Density-matrix bounds for disilane (H₃SiSiH₃) as the Si1–H1 bond stretches, (8e, 8o)

The model geometry is D3d, with these bond lengths in Å: Si1–Si2 2.35; Si1–H1, Si1–H2, Si1–H3, Si2–H4, Si2–H5, Si2–H6 1.49. Angle: H1–Si1–Si2 110°. Dihedrals: H1–Si1–Si2–H4 −60°, H2–Si1–Si2–H4 180°. From there Si1–H1 is set to r = 1.3, 1.49, 1.8, 2.2, 2.5, 3 and 3.7 Å, the pieces moving rigidly. At each point H is the Coulomb Hamiltonian of 8 electrons in the 8 natural orbitals of a ¹A′ CASSCF/cc-pVDZ solution, with 13 inner orbitals (10 a′, 3 a″) kept full. This finite model is defined by its integrals in double precision, and its lower bounds say nothing about the continuum.

Orbitals at 1.49 Å (Cs labels; main atomic weights):
1 (a′): σ(Si1–Si2); Si2 3s 30%, Si1 3p 21%, Si2 3p 17%
2 (a′): σ(Si–Si, Si–H); H4/H6 1s 31%, Si2 3p 22%, H1 1s 18%
3 (a′): σ(Si1–Si2, Si1–H1); Si1 3p 37%, H1 1s 33%
4 (a″): σ(Si2–H4, Si2–H6); H4/H6 1s 58%, Si2 3p 41%
5 (a′): σ*(Si–Si, Si–H); H4/H6 1s 37%, Si2 3s 36%
6 (a′): σ*(Si1–H1); H1 1s 37%, Si1 3p 25%, Si1 3s 20%
7 (a″): σ*(Si2–H4, Si2–H6); Si2 3p 52%, H4/H6 1s 41%
8 (a′): σ*(Si1–Si2); Si2 3p 38%, Si1 3p 35%, non-valence 12%

E(r) is H's lowest singlet eigenvalue, in millihartree (mEh) from −581.338 hartree. The correlation energy will mean its depth below the restricted Hartree–Fock solution of H that is reached from Φ, the closed-shell determinant of these orbitals with most weight in that state. How do the lower bounds hold up along this path, and do MP2 or coupled cluster fall below them?

Energy bounds are rounded outwards (lower ones down, upper ones up), and MP2, CCSD and CCSD(T) energies towards E. The bounds' gaps, and the percentages that follow, come from the printed numbers.

⟨H⟩ is linear in the one- and two-electron density matrices (the moments), so its minimum under conditions that every state obeys is a lower bound, here certified in interval arithmetic. The minimizing moments are called the optimum. With annihilators a, occupations n = a†a and their total N, ⟨B†B⟩ ≥ 0 for any linear combination B of monomials aa (D), a†a† (Q) or a†a (G). For aaa (T1) or a†aa (T2), the three-electron terms cancel in ⟨B†B + BB†⟩ ≥ 0. The moments are spin-invariant, and obey the sum rules ⟨X(N − 8)⟩ = ⟨XS_z⟩ = 0 for X = 1 or a†a.

Full CI gives the trial state Ψ (¹A′), which is numerically exact, so the gaps below are the lower bounds' own slack.
r | natural occupations | weight of Φ | correlation energy | E ≤
1.3 Å | 1.99 1.98 1.98 1.98 0.02 0.02 0.02 0.01 | 0.97 | 48.5 | −32.840
1.49 Å | 1.99 1.98 1.98 1.98 0.02 0.02 0.02 0.01 | 0.96 | 51.3 | −51.810
1.8 Å | 1.99 1.98 1.98 1.96 0.04 0.02 0.02 0.01 | 0.95 | 58.0 | −35.731
2.2 Å | 1.99 1.98 1.98 1.90 0.10 0.02 0.02 0.01 | 0.92 | 70.6 | 5.410
2.5 Å | 1.99 1.98 1.98 1.81 0.19 0.02 0.02 0.01 | 0.88 | 83.9 | 32.553
3 Å | 1.99 1.98 1.98 1.60 0.40 0.02 0.02 0.01 | 0.78 | 114 | 61.433
3.7 Å | 1.99 1.98 1.98 1.28 0.72 0.02 0.02 0.01 | 0.62 | 164 | 75.536

Lower bounds, with each gap as a share of the correlation energy:
r | DQ | DQG | DQG+T1 | DQG+T1+T2
1.3 Å | −88.3 (114%) | −37.24 (9.1%) | −33.365 (1.1%) | −32.860 (0.041%)
1.49 Å | −112.2 (118%) | −56.18 (8.5%) | −52.367 (1.1%) | −51.833 (0.045%)
1.8 Å | −117.1 (140%) | −40.13 (7.6%) | −36.374 (1.1%) | −35.759 (0.048%)
2.2 Å | −161.1 (236%) | 0.84 (6.5%) | 4.613 (1.1%) | 5.374 (0.051%)
2.5 Å | −172 (244%) | 27.78 (5.7%) | 31.640 (1.1%) | 32.512 (0.049%)
3 Å | −165 (199%) | 56.42 (4.4%) | 60.413 (0.89%) | 61.387 (0.040%)
3.7 Å | −142 (133%) | 70.61 (3.0%) | 74.556 (0.60%) | 75.494 (0.026%)
mean seconds | 0.2 | 0.3 | 0.7 | 5.0

Next is the DQG optimum, uncertified. An eigenvalue is the least value of a condition's mean square over B with coefficients of norm 1 (– if above −10⁻⁵).
r | DQG gap | largest difference from Ψ's occupations | T1 eigenvalue | T2 eigenvalue | gap closed by T1
1.3 Å | 4.40 | 0.0031 | −0.0046 | −0.0068 | 88%
1.49 Å | 4.37 | 0.0037 | −0.0046 | −0.0070 | 87%
1.8 Å | 4.399 | 0.0037 | −0.0046 | −0.0071 | 85%
2.2 Å | 4.57 | 0.0038 | −0.0046 | −0.0071 | 83%
2.5 Å | 4.773 | 0.0039 | −0.0047 | −0.0072 | 81%
3 Å | 5.013 | 0.0042 | −0.0057 | −0.0083 | 80%
3.7 Å | 4.926 | 0.0046 | −0.0065 | −0.0090 | 80%

At 1.49 Å, Ψ has the leading weights |22220000⟩ 0.962, |21211010⟩ 0.0046, |22020200⟩ 0.0035 (digits are occupations of that point's natural orbitals, in order). The DQG optimum violates T1, for example on orbitals 4 [σ(Si2–H4, Si2–H6)], 5 [σ*(Si–Si, Si–H)] and 7 [σ*(Si2–H4, Si2–H6)]. Take B₁ = a₅↓a₅↑a₄↑ and B₂ = a₇↓a₇↑a₄↑ (braces are anticommutators).
rounded mean of | Ψ | DQG
{B₁†, B₁} = n₄↑n₅↑n₅↓ + (1−n₄↑)(1−n₅↑)(1−n₅↓) = 1 − n₄↑ − n₅↑ − n₅↓ + n₄↑n₅↑ + n₄↑n₅↓ + n₅↑n₅↓ | 0.0068 | 0.0048
{B₂†, B₂} = n₄↑n₇↑n₇↓ + (1−n₄↑)(1−n₇↑)(1−n₇↓) | 0.0047 | 0.0026
{B₁†, B₂} = [n₄↑ + (1−n₄↑)]a†₅↑a†₅↓a₇↓a₇↑ = a†₅↑a†₅↓a₇↓a₇↑ | 0.0047 | 0.0049
In the last column the cross term's size exceeds the Cauchy–Schwarz limit √(0.0048×0.0026) = 0.0035. For B = B₁ − B₂, ⟨B†B + BB†⟩ = 0.0048 + 0.0026 − 2×0.0049 = −0.0024, against 0.0021 in Ψ. Alone, this 2×2 block gives E ≥ −56.12, closing 1.4% of the gap.

That optimum also violates T2, for example on orbitals 5 [σ*(Si–Si, Si–H)], 7 [σ*(Si2–H4, Si2–H6)] and 8 [σ*(Si1–Si2)]. Take B₁ = a†₅↓a₈↑a₇↑ and B₂ = a†₇↓a₈↑a₅↑.
rounded mean of | Ψ | DQG
{B₁†, B₁} = (1−n₅↓)n₇↑n₈↑ + n₅↓(1−n₇↑)(1−n₈↑) = n₅↓ − n₅↓n₇↑ − n₅↓n₈↑ + n₇↑n₈↑ | 0.0065 | 0.0047
{B₂†, B₂} = n₅↑(1−n₇↓)n₈↑ + (1−n₅↑)n₇↓(1−n₈↑) | 0.0046 | 0.0042
{B₁†, B₂} = −[n₈↑ + (1−n₈↑)]a†₇↑a†₇↓a₅↓a₅↑ = −a†₇↑a†₇↓a₅↓a₅↑ | −0.0047 | −0.0049
In the last column the cross term's size exceeds the Cauchy–Schwarz limit √(0.0047×0.0042) = 0.0044. For B = B₁ + B₂, ⟨B†B + BB†⟩ = 0.0047 + 0.0042 − 2×0.0049 = −0.0009, against 0.0017 in Ψ. Alone, this 2×2 block gains next to nothing.

At 3 Å, where the DQG gap is largest in mEh, Ψ has the leading weights |22220000⟩ 0.775, |22202000⟩ 0.196, |21120110⟩ 0.0040. The DQG optimum violates T1, for example on orbitals 3 [σ(Si2–H4, Si2–H6)], 6 [σ*(Si–Si, Si–H)] and 7 [σ*(Si2–H4, Si2–H6)]. Take B₁ = a₆↓a₆↑a₃↑ and B₂ = a₇↓a₇↑a₃↑.
rounded mean of | Ψ | DQG
{B₁†, B₁} = n₃↑n₆↑n₆↓ + (1−n₃↑)(1−n₆↑)(1−n₆↓) = 1 − n₃↑ − n₆↑ − n₆↓ + n₃↑n₆↑ + n₃↑n₆↓ + n₆↑n₆↓ | 0.0068 | 0.0055
{B₂†, B₂} = n₃↑n₇↑n₇↓ + (1−n₃↑)(1−n₇↑)(1−n₇↓) | 0.0046 | 0.0029
{B₁†, B₂} = [n₃↑ + (1−n₃↑)]a†₆↑a†₆↓a₇↓a₇↑ = a†₆↑a†₆↓a₇↓a₇↑ | 0.0048 | 0.0051
In the last column the cross term's size exceeds the Cauchy–Schwarz limit √(0.0055×0.0029) = 0.0040. For B = B₁ − B₂, ⟨B†B + BB†⟩ = 0.0055 + 0.0029 − 2×0.0051 = −0.0018, against 0.0018 in Ψ. Alone, this 2×2 block gives E ≥ 56.46, closing 0.8% of the gap.

That optimum also violates T2, for example on orbitals 1, 2 [σ(Si–Si, Si–H)], 3 [σ(Si2–H4, Si2–H6)], 5 [σ*(Si1–H1)], 6 [σ*(Si–Si, Si–H)] and 7 [σ*(Si2–H4, Si2–H6)]. Take B₁ = a†₅↓a₇↑a₂↑, B₂ = a†₅↓a₇↑a₁↑ and B₃ = a†₅↓a₆↑a₃↑.
rounded mean of | Ψ | DQG
{B₁†, B₁} = n₂↑(1−n₅↓)n₇↑ + (1−n₂↑)n₅↓(1−n₇↑) = n₅↓ − n₂↑n₅↓ + n₂↑n₇↑ − n₅↓n₇↑ | 0.0071 | 0.0093
{B₂†, B₂} = n₁↑(1−n₅↓)n₇↑ + (1−n₁↑)n₅↓(1−n₇↑) | 0.0077 | 0.0076
{B₃†, B₃} = n₃↑(1−n₅↓)n₆↑ + (1−n₃↑)n₅↓(1−n₆↑) | 0.0067 | 0.0020
{B₁†, B₂} = [(1−n₅↓)n₇↑ − n₅↓(1−n₇↑)]a†₂↑a₁↑ = −(n₅↓ − n₇↑)a†₂↑a₁↑ | −0.0016 | −0.0021
{B₁†, B₃} = [(1−n₅↓) + n₅↓]a†₂↑a†₇↑a₆↑a₃↑ = a†₂↑a†₇↑a₆↑a₃↑ | 0.0036 | 0.0038
{B₂†, B₃} = [(1−n₅↓) + n₅↓]a†₁↑a†₇↑a₆↑a₃↑ = a†₁↑a†₇↑a₆↑a₃↑ | 0.0036 | 0.0037
For B = B₁ + B₂ − 2B₃, the last column gives ⟨B†B + BB†⟩ = 0.0093 + 0.0076 + 4×0.0020 − 2×0.0021 − 4×0.0038 − 4×0.0037 = −0.0093, against 0.0096 in Ψ. Alone, this 3×3 block gives E ≥ 56.44, closing 0.4% of the gap.

At 3.7 Å, Ψ has the leading weights |22220000⟩ 0.623, |22202000⟩ 0.348, |21120110⟩ 0.0033. The DQG optimum violates T1, for example on orbitals 3 [σ(Si2–H4, Si2–H6)], 6 [σ*(Si–Si, Si–H)] and 7 [σ*(Si2–H4, Si2–H6)]. Take B₁ = a₆↓a₆↑a₃↑ and B₂ = a₇↓a₇↑a₃↑.
rounded mean of | Ψ | DQG
{B₁†, B₁} = n₃↑n₆↑n₆↓ + (1−n₃↑)(1−n₆↑)(1−n₆↓) = 1 − n₃↑ − n₆↑ − n₆↓ + n₃↑n₆↑ + n₃↑n₆↓ + n₆↑n₆↓ | 0.0068 | 0.0054
{B₂†, B₂} = n₃↑n₇↑n₇↓ + (1−n₃↑)(1−n₇↑)(1−n₇↓) | 0.0046 | 0.0029
{B₁†, B₂} = [n₃↑ + (1−n₃↑)]a†₆↑a†₆↓a₇↓a₇↑ = a†₆↑a†₆↓a₇↓a₇↑ | 0.0048 | 0.0051
In the last column the cross term's size exceeds the Cauchy–Schwarz limit √(0.0054×0.0029) = 0.0040. For B = B₁ − B₂, ⟨B†B + BB†⟩ = 0.0054 + 0.0029 − 2×0.0051 = −0.0019, against 0.0018 in Ψ. Alone, this 2×2 block, the better of two tried, gives E ≥ 70.64, closing 0.6% of the gap.

MP2, CCSD (iterated from the CISD amplitudes) and CCSD(T) are floating-point values for the same H, on the restricted Hartree–Fock solution that Φ relaxes to. A value below a lower bound is marked with the first rung that shows it. Unmarked values lie above E.
r | HOMO–LUMO gap (hartree) | MP2 | CCSD | CCSD(T)
1.3 Å | 0.82 | −16.4 | −32.752 | −32.809
1.49 Å | 0.82 | −34.0 | −51.715 | −51.777
1.8 Å | 0.73 | −14.6 | −35.619 | −35.691
2.2 Å | 0.55 | 33.5 | 5.575 | 5.468
2.5 Å | 0.44 | 68.3 | 32.79 | 32.632
3 Å | 0.32 | 114.1 | 61.86 | 61.516
3.7 Å | 0.22 | 147.4 | 76.17 | 75.420 < DQG+T1+T2
CCSD(T) is below this H's exact energy at 3.7 Å, by at least 75.494 − 75.420 = 0.074 mEh (0.045% of the correlation energy).

One point's lower bound and another's upper bound enclose E(3.7 Å) − E(1.49 Å), which the trial energies put at 127.346.
conditions | at least | at most | width over that
DQG | 70.61 − (−51.810) = 122.42 | 75.536 − (−56.18) = 131.716 | 7.3%
DQG+T1 | 74.556 − (−51.810) = 126.366 | 75.536 − (−52.367) = 127.903 | 1.2%
DQG+T1+T2 | 75.494 − (−51.810) = 127.304 | 75.536 − (−51.833) = 127.369 | 0.051%
DQG proves that 1.49 Å is the lowest of these points in this orbital space, whereas DQ cannot rule out 1.3 Å, 1.8 Å, 2.2 Å, 2.5 Å, 3 Å or 3.7 Å.